Delsarte–Yudin bounds for 124 particles on the sphere S⁵ with the long-range repulsion −r

N = 124 classical particles lie on the unit sphere in ℝ⁶, and r is the chord between two. The energy E sums −r over all 7626 pairs, and E₀ is its minimum.

Bounds are rounded outwards (lower ones down, upper ones up). Gaps come from the printed bounds.

With t = x·y = 1 − r²/2, a pair has f(t) = −(2 − 2t)^(1/2). The zonal polynomials of S⁵ are P₁ = t, P₂ = (6t² − 1)/5, P₃ = (8t³ − 3t)/5, P₄ = (80t⁴ − 48t² + 3)/35, P₅ = (24t⁵ − 20t³ + 3t)/7, P₆ = (112t⁶ − 120t⁴ + 30t² − 1)/21, … By the addition theorem, each structure factor S_k = 1 + (1/62) Σ_pairs P_k(t) is a sum of squares. For h = Σ c_k P_k,
E = 7688 c₀ − 62 h(1) + Σ_pairs (f − h) + 62 Σ_(k≥1) c_k S_k,
so E₀ ≥ 7688 c₀ − 62 h(1) if h ≤ f and c₁, c₂, … ≥ 0.

Where should h touch f? The uniform moments are ⟨t^j⟩ = 0, 1/6, 0, 1/16, 0, 1/32, 0, 7/384, … If S₁ to S_m vanished, a particle's 123 partners would have Σ t^j = 124⟨t^j⟩ − 1 = −1, 59/3, −1, 27/4, −1, 23/8, −1, 121/96, … up to j = m. Rule m, the Gauss or Radau quadrature for these sums, puts w partners at each root t of a polynomial. As f's derivatives are nonnegative, its Hermite interpolant there is an h ≤ f. Each has c_k ≥ 0, and proves E₀ ≥ 62 Σ w f. The last column is the rule's own 1 + Σ w P_(m+1)(t), which no real configuration can make negative. All entries are calculated from the unrounded t and w.
m | polynomial | t (w) | f(t) | lower bound | S_(m+1)
1 | 123t + 1 | −0.008 (123) | −1.420 | −10829 | −24
2 | (t + 1)(183t − 28) | −1 (17.19), 0.153 (105.81) | −2.000, −1.302 | −10669.9 | −25
3 | 351t² + 15t − 56 | −0.421 (59.46), 0.379 (63.54) | −1.686, −1.115 | −10607.5 | −8.2
4 | (t + 1)(224t² − 41t − 28) | −1 (4.23), −0.274 (69.85), 0.457 (48.92) | −2.000, −1.596, −1.042 | −10597.92 | −8.1
5 | 776t³ + 120t² − 261t − 15 | −0.636 (24.14), −0.057 (65.31), 0.538 (33.55) | −1.809, −1.454, −0.9615 | −10593.355 | −2.5
6 | (t + 1)(1640t³ − 72t² − 492t + 9) | −1 (1.2), −0.535 (32.27), 0.018 (60.34), 0.561 (29.19) | −2.000, −1.752, −1.401, −0.9369 | −10592.668 | −0.85
7 | 940t⁴ + 700t³ − 354t² − 210t + 9 | −0.867 (3.57), −0.484 (33.53), 0.040 (57.65), 0.566 (28.25) | −1.932, −1.723, −1.385, −0.9319 | −10592.585 | 3.9
At m = 8, the rule has a root outside (−1, 1). Rule 7 has S₉ = 3.0, S₁₀ = −1.8, S₁₁ = 0.14, S₁₂ = 1.8, S₁₃ = 1.1.

For an explicit h of degree 5, round the nodes to −0.6, −0.6, −0.1, −0.1, 0.5, 0.5 (doubled where h is tangent). Calculated unrounded and shown to 6 decimals, f's divided differences are
order 0: −1.788854, −1.788854, −1.48324, −1.48324, −1, −1
order 1: 0.559017, 0.611229, 0.6742, 0.805399, 1
order 2: 0.104425, 0.125941, 0.218666, 0.324334
order 3: 0.043032, 0.084296, 0.176114
order 4: 0.037512, 0.083471
order 5: 0.041781
h = −1.788854 + 0.559017(t + 0.6) + 0.104425(t + 0.6)² + 0.043032(t + 0.6)²(t + 0.1) + 0.037512(t + 0.6)²(t + 0.1)² + 0.041781(t + 0.6)²(t + 0.1)²(t − 0.5)
= −1.414242 + 0.706529t + 0.174016t² + 0.091789t³ + 0.075115t⁴ + 0.041781t⁵
= −1.380545 + 0.748784 P₁ + 0.18257 P₂ + 0.079129 P₃ + 0.032863 P₄ + 0.012186 P₅.
Here f − h = (t + 0.6)²(t + 0.1)²(t − 0.5)² f⁽⁶⁾(ξ)/720 ≥ 0, h(1) = −0.325013 and E₀ ≥ −10593.5.

Rule 7 violates S₁₀ ≥ 0. Linear programs go further, with h ≤ f proved in interval arithmetic.
degree | k > 7 held at S_k ≈ 0 | nearest shells t (w) with w ≥ 0.01, uncertified | lower bound | next S_k ≤ −0.002 (k ≤ 24) | seconds
10 | 10 | −0.438 (30.03), 0.048 (56.18), 0.567 (28.05) | −10592.575 | S₁₁ = −1.5 | 0.03
11 | 10, 11 | −0.252 (19.27), 0.069 (50.11), 0.568 (27.68) | −10592.562 | – | 0.04

The best of 695 numerical descents has, numerically, 15 kinds of site, with t from −1 to 0.625. Its verified energy gives −10592.562 ≤ E₀ ≤ −10592.421. Random positions average −10521.44, so the correlation energy (the amount that the upper bound saves) is 70.98. Relative to the correlation energy, the gap is 333% at degree 1, 109% at 2, 21% at 3, 7.7% at 4, 1.3% at 5, 0.35% at 6, 0.23% at 7, 0.22% at 10 and 0.20% at 11.

Of the remaining gap of 0.141, Σ (f − h) supplies 53.7% (all shares are uncertified, and from unrounded values). Here the trial's pairs are assigned to the relaxed optimum's nearest shell in t:
r | partners, relaxed | partners, trial | share of gap
0.929 | 27.7 | 29.45 | 43.4%
1.365 | 50.1 | 55.06 | 7.7%
1.582 | 19.3 | 8.61 | 0.1%
1.772 | 24.5 | 28.89 | 1.8%
1.978 | 1.45 | 0.98 | 0.7%
The S_k supply 46.3%. Forbidding P_k at degree 11 adds the last column to the relative gap. A 0 means zero within the solvers' tolerance.
k | c_k | relaxed S_k | trial S_k | share of gap | loss
1 | 0.751 | 0 | 1.9×10⁻¹¹ | under 0.1% | 3800%
2 | 0.188 | 0 | 3.5×10⁻⁶ | under 0.1% | 276%
3 | 0.0862 | 0 | 7.5×10⁻⁶ | under 0.1% | 82%
4 | 0.0438 | 0 | 0.0020 | 3.9% | 18%
5 | 0.0208 | 0 | 0.0028 | 2.6% | 6.1%
6 | 0.00796 | 0 | 0.038 | 13.3% | 0.85%
7 | 0.00181 | 0 | 0.26 | 21.0% | 0.062%
8 | 0 | 4.4 | 4.5 | 0% | 0
9 | 0 | 1.3 | 0.35 | 0% | 0
10 | 0.000295 | 0 | 0.30 | 3.9% | 0.033%
11 | 0.000250 | 0 | 0.15 | 1.6% | 0.019%

No slack term can exceed the gap, so a ground state has every r ≥ 0.16 (by interval bounds on the last f − h; the trial's least is 0.866) and S₁ ≤ 0.141/(62c₁) ≤ 0.0031, or |Σx| ≤ 0.62.